Local energies of the spin-(1, ½) Ising comb with a field along x

Each cell n ∈ ℤ has spins aₙ and bₙ of lengths 1 and ½ (ħ = 1), and

H = Σₙ [aᶻₙaᶻₙ₊₁ + 2 aᶻₙbᶻₙ − aˣₙ − bˣₙ].

Bound the ground-state energy per cell, e, by Barta's inequality with Jastrow functions.

Bounds are rounded outwards (lower ones down, upper ones and ⟨H⟩ up), but a fraction's decimal after ≈ is rounded to the nearest. Gaps come from the printed bounds.

No off-diagonal element in the z basis is positive. The ground state is then nonnegative, so for any ψ > 0, e is an average of the local energy Hψ/ψ per cell over configurations, and at least its minimum. For spins of length s and z component m, put ψ = φ Π √binomial(2s, s + m). A step from m to m ± 1 then contributes s ∓ m in place of a square root. A pattern lists the sites in the order a₁, b₁, a₂, … and repeats. In patterns, +, 0 and − are m = 1, 0 and −1.

For φ = 1 the local energy is 0.5 on +↑, −1.5 on +↓, −0.5 on +↑+↓, −1 on +↑0↑, −2.5 on +↑−↑, −2 on +↓0↑ and −3.5 on +↓−↑, and a search of all patterns finds nothing lower than −3.5.

For φ = Πₙ u^((aᶻₙ)²), lowering aᶻₙ multiplies φ by u^(−2aᶻₙ + 1); lowering bᶻₙ, by 1 (with the values before the move).

pattern | local energy | at u = 7/3
+↑ | 1.5 − u⁻¹ | 1.0714
+↓ | −0.5 − u⁻¹ | −0.9286
0↑ | −0.5 − u | −2.8333
+↑+↓ | 0.5 − u⁻¹ | 0.0714
+↓0↑ | −1 − 0.5(u⁻¹ + u) | −2.3810
+↓−↑ | −2.5 − u⁻¹ | −2.9286

Each piece of the local energy depends on at most three consecutive spins, so a configuration is a path through overlapping words, and the lowest is a cycle. The table shows a few, including the lowest from a search of them all, the pattern +↓−↑, so e ≥ −41/14 ≈ −2.9286.

For φ = Πₙ u^((aᶻₙ)²) v^(2 aᶻₙbᶻₙ) w^(2 bᶻₙaᶻₙ₊₁), lowering aᶻₙ multiplies φ by u^(−2aᶻₙ + 1) v^(−2bᶻₙ) w^(−2bᶻₙ₋₁); lowering bᶻₙ, by v^(−2aᶻₙ) w^(−2aᶻₙ₊₁).

pattern | local energy | at u = 7/4, v = 3/4, w = 5/4
+↑ | 2 − u⁻¹v⁻¹w⁻¹ − 0.5v⁻²w⁻² | 0.8216
+↓ | −u⁻¹vw − 0.5v²w² | −0.9752
0↑ | −0.5 − 0.5(uv⁻¹w⁻¹ + uvw) | −2.2536
+↑+↓ | 1 − 0.5(u⁻¹v⁻¹w + u⁻¹vw⁻¹) − 0.25(v⁻²w⁻² + v²w²) | −0.1518
+↑−↑ | −1 − 0.5(u⁻¹v⁻¹w⁻¹ + u⁻¹vw) − 0.25(v⁻²w² + v²w⁻²) | −2.3571
+↑−↓ | −u⁻¹v⁻¹w − 0.5v⁻²w² | −2.3413
+↓−↑ | −2 − u⁻¹vw⁻¹ − 0.5v²w⁻² | −2.5229
0↑0↓ | −0.5 − 0.5(uv⁻¹w + uvw⁻¹) | −2.4833

With words of three spins, the search finds no cycle below the pattern +↓−↑, so e ≥ −883/350 ≈ −2.5229.

For φ = Πₙ u^((aᶻₙ)²) v^(2 aᶻₙbᶻₙ) w^(aᶻₙaᶻₙ₊₁) t^(2 bᶻₙaᶻₙ₊₁), lowering aᶻₙ multiplies φ by u^(−2aᶻₙ + 1) v^(−2bᶻₙ) w^(−aᶻₙ₋₁ − aᶻₙ₊₁) t^(−2bᶻₙ₋₁); lowering bᶻₙ, by v^(−2aᶻₙ) t^(−2aᶻₙ₊₁).

pattern | local energy | at u = 10/7, v = 5/7, w = 5/7, t = 9/7
+↑ | 2 − u⁻¹v⁻¹w⁻²t⁻¹ − 0.5v⁻²t⁻² | −0.0868
+↓ | −u⁻¹vw⁻²t − 0.5v²t² | −1.6817
0↑ | −0.5 − 0.5(uv⁻¹t⁻¹ + uvt) | −1.9338
+↑+↓ | 1 − 0.5(u⁻¹v⁻¹w⁻²t + u⁻¹vw⁻²t⁻¹) − 0.25(v⁻²t⁻² + v²t²) | −1.1232
+↓0↑ | −0.5 − 0.5u⁻¹vt⁻¹ − 0.25(t⁻² + v² + uv⁻¹w⁻²t + uvw²t⁻¹) | −2.3345
+↓−↑ | −2 − u⁻¹vw²t⁻¹ − 0.5v²t⁻² | −2.3527
+↑−↑0↓0↓ | −0.375 − 0.25(u⁻¹v⁻¹wt + u⁻¹vwt) − 0.125(v⁻²t² + t² + v² + uv⁻¹w⁻¹t + uv⁻¹wt⁻¹ + uvw⁻¹t + uvwt⁻¹) | −2.2795

With words of five spins, the search finds no cycle below the pattern +↓−↑, so e ≥ −1334/567 ≈ −2.3527.

A matrix-product state of bond dimension 8 gives e ≤ −2.2943. Each row below optimizes one factor for every product of z components of its type and of even degree. Distances count places in the order above. The factors printed above were simplified, so a row of the same type can do better. A gap is the distance to −2.2943 as a fraction of |e| ≈ 2.2943.

products | factors | e ≥ | gap | some lowest patterns | ⟨H⟩ in ψ | time
one site | 1 | −2.915 | 27% | 0↑, +↓−↑ | −1.207 | 0.01 s
pairs, distance ≤ 1 | 3 | −2.50001 | 9.0% | +↑−↓, +↓−↑, 0↑0↓ | −1.704 | 0.01 s
pairs, distance ≤ 2 | 5 | −2.341 | 2.0% | +↓0↑, +↓−↑, +↑−↑0↓0↓ | −2.059 | 0.03 s
pairs, distance ≤ 3 | 7 | −2.334 | 1.7% | +↓0↑, +↓0↓, +↓−↑ | −2.134 | 0.05 s
pairs, distance ≤ 4 | 9 | −2.329 | 1.5% | +↑−↓, +↓−↑, +↓0↑+↓−↑0↓−↑ | −2.158 | 0.1 s
pairs, distance ≤ 5 | 11 | −2.327 | 1.4% | +↓−↑, +↓+↓−↑−↑, +↑−↑+↓−↓+↓−↑ | not computed | 0.3 s
degree ≤ 4, distance ≤ 2 | 9 | −2.318 | 1.0% | 0↑, +↓−↑, 0↓−↑ | −2.162 | 0.04 s
degree ≤ 4, distance ≤ 3 | 19 | −2.306 | 0.51% | 0↑, 0↓, −↑ | −2.210 | 0.3 s

So local energies and that state give −2.306 ≤ e ≤ −2.2943. The lower bound comes from the optimized factors of the row “degree ≤ 4, distance ≤ 3”, by a separate certificate that is not printed. For comparison, locally translation-invariant density matrices on five spins give e ≥ −2.2956 (0.1 s), a gap of 0.0013, which is 9.0 times narrower than the 0.0117 of local energies. Altogether, with those density matrices, −2.2956 ≤ e ≤ −2.2943.